The two lowest ³S levels of Fe²²⁺, by Lehmann's method

Fe²²⁺ has four electrons around a clamped point nucleus of charge Z = 26. In the continuum, H = Σᵢ(pᵢ²/2 − 26/rᵢ) + Σᵢ<ⱼ 1/rᵢⱼ hartree. The sector ³S has spin 1, L = 0 and even parity, with multiplets at E₁ ≤ E₂ ≤ …. Enclose E₁ and E₂.

Bounds and ranges are rounded outwards (lower ends down, upper ends up), with c and η rounded up. Gaps and the last table's ranges come from the printed numbers.

For a large nuclear charge Z, first-order perturbation theory gives:
order as Z → ∞ | configuration | energy | at Z = 26
1 | 97.5% 1s²2s3s and 2.5% 1s²2p3p | −(85/72)Z² + 1.2900Z | −764.52
2 | 97.5% 1s²2p3p and 2.5% 1s²2s3s | −(85/72)Z² + 1.3992Z | −761.68
3 | 99.1% 1s²2s4s and 0.9% 1s²2p4p | −(37/32)Z² + 1.1839Z | −750.84

Lehmann's method needs a proved count of the ³S levels below some ρ. Bazley's inequality 1/r₁₂ ≥ P(P r₁₂ P)⁻¹P gives solvable Hamiltonians below H, where P projects on pairs from a set of hydrogenic and compact Slater-type orbitals. All omitted orbitals of each l are lowered to the first of them (marked ≥) and feel no repulsion, so the lowest state that uses one is infinitely degenerate, and caps every bound.
orbitals | states | cap (core + omitted orbitals) | E₁ ≥ | E₂ ≥ | E₃ ≥
no repulsion | – | – | −798.056 | −798.056 | −781.625
1s–4s, 2p–4p | 120 | ²S + ≥5s at −752.737 | −770.791 | −768.597 | −756.891
1s–4s, 2p–4p + 5 compact | 1155 | ²S + ≥5s at −748.654 | −766.357 | −764.196 | −752.694
1s–5s, 2p–4p + 9 compact | 4230 | ²P° + ≥5p at −746.748 | −765.890 | −763.630 | −752.172
1s–5s, 2p–4p + 25 compact | 68426 | ²P° + ≥5p at −746.374 | −765.473 | −763.056 | −751.751

From above, 500 Gaussians exp(−Σ aᵢⱼ rᵢ·rⱼ), projected on ³S, give E₁ ≤ −765.1945 and E₂ ≤ −762.596. E₁ and E₂ are at least 2.1 apart; E₂ and E₃ are at least 10 apart. So exactly two levels lie below ρ = −751.751.

If (H − x)(H − ρ)/(H + c) is negative on a j-dimensional trial space, with H + c > 0, at least j levels lie between x and ρ. For normalized Ritz vectors ψᵢ with values Uᵢ, the inverse is needed only on Rᵢ = (H − Uᵢ)ψᵢ, and only from above (Goerisch). Split H into kinetic and potential energy, T + V. In this sector H ≥ −765.473, so a dilation gives 0.88T + V ≥ −765.473/0.88. Hence H + c ≥ 0.12(T + 400) for c = 918 ≥ 0.12 × 400 + 765.473/0.88. Heat kernels then give a matrix η ≥ ⟨Rᵢ,(T + 400)⁻¹Rⱼ⟩. As (ρ + c)/0.12 ≤ 1390, level i loses about 1390ηᵢᵢ/(ρ − Uᵢ) while that is well below the spacings. Otherwise a higher vector's loss can drag down the levels beneath it. The proved bounds solve the whole 2×2 problem, in ball arithmetic.
15 Gaussians (2.3 s): U = −764.451, −750.455. The last isn't below ρ, so this count gives no lower bound.
50 Gaussians (9.0 s):
  U₁ = −765.085, ‖R₁‖² = 32700, η₁₁ = 0.0890, proved E₁ ≥ −788.6
  U₂ = −762.248, ‖R₂‖² = 58900, η₂₂ = 0.237, proved E₂ ≥ −773.5
180 Gaussians (65 s):
  U₁ = −765.187, ‖R₁‖² = 8780, loss ≈ 1390 × 0.00678/13.4 = 0.70, proved E₁ ≥ −765.905
  U₂ = −762.580, ‖R₂‖² = 14600, loss ≈ 1390 × 0.0160/10.8 = 2.1, proved E₂ ≥ −764.57
500 Gaussians (520 s):
  U₁ = −765.1945, ‖R₁‖² = 3460, loss ≈ 1390 × 5.98×10⁻⁴/13.4 = 0.062, proved E₁ ≥ −765.2564
  U₂ = −762.596, ‖R₂‖² = 3620, loss ≈ 1390 × 0.00176/10.8 = 0.23, proved E₂ ≥ −762.821

Lower bounds with 500 Gaussians, and gaps relative to binding energies of about 30.9 and 28.3:
method | E₁ | E₂
comparison Hamiltonian | −765.473 (0.90%) | −763.056 (1.6%)
Lehmann without the weight 1/(H + c) | −1097 (1100%) | −1023 (920%)
one vector, ρ = the next comparison level | −765.543 (1.1%) | −762.821 (0.80%)
one vector, ρ = the bound just proved for the level above | −765.511 (1.0%) | −762.821 (0.80%)
both vectors together | −765.2564 (0.20%) | −762.821 (0.80%)
For E₁, moving ρ from −763.056 to −751.751 by including the higher vector narrows the gap by a factor of 5.6.

The ³S continuum starts at the lowest ²S level of Fe²³⁺, which a separate calculation puts in [−734.317, −734.315]. The best enclosures follow, with each binding energy also written as 264.5/ν². The last two columns are the trial states', and uncertified.
i | Eᵢ | Eᵢ − E₁ | binding | ν | ⟨Σrᵢ⟩ | repulsion
1 | [−765.2564, −765.1945] | 0 | [30.877, 30.942] | [2.9237, 2.9269] | 0.919 | 32.18
2 | [−762.821, −762.596] | [2.37, 2.67] | [28.27, 28.51] | [3.045, 3.059] | 0.858 | 34.53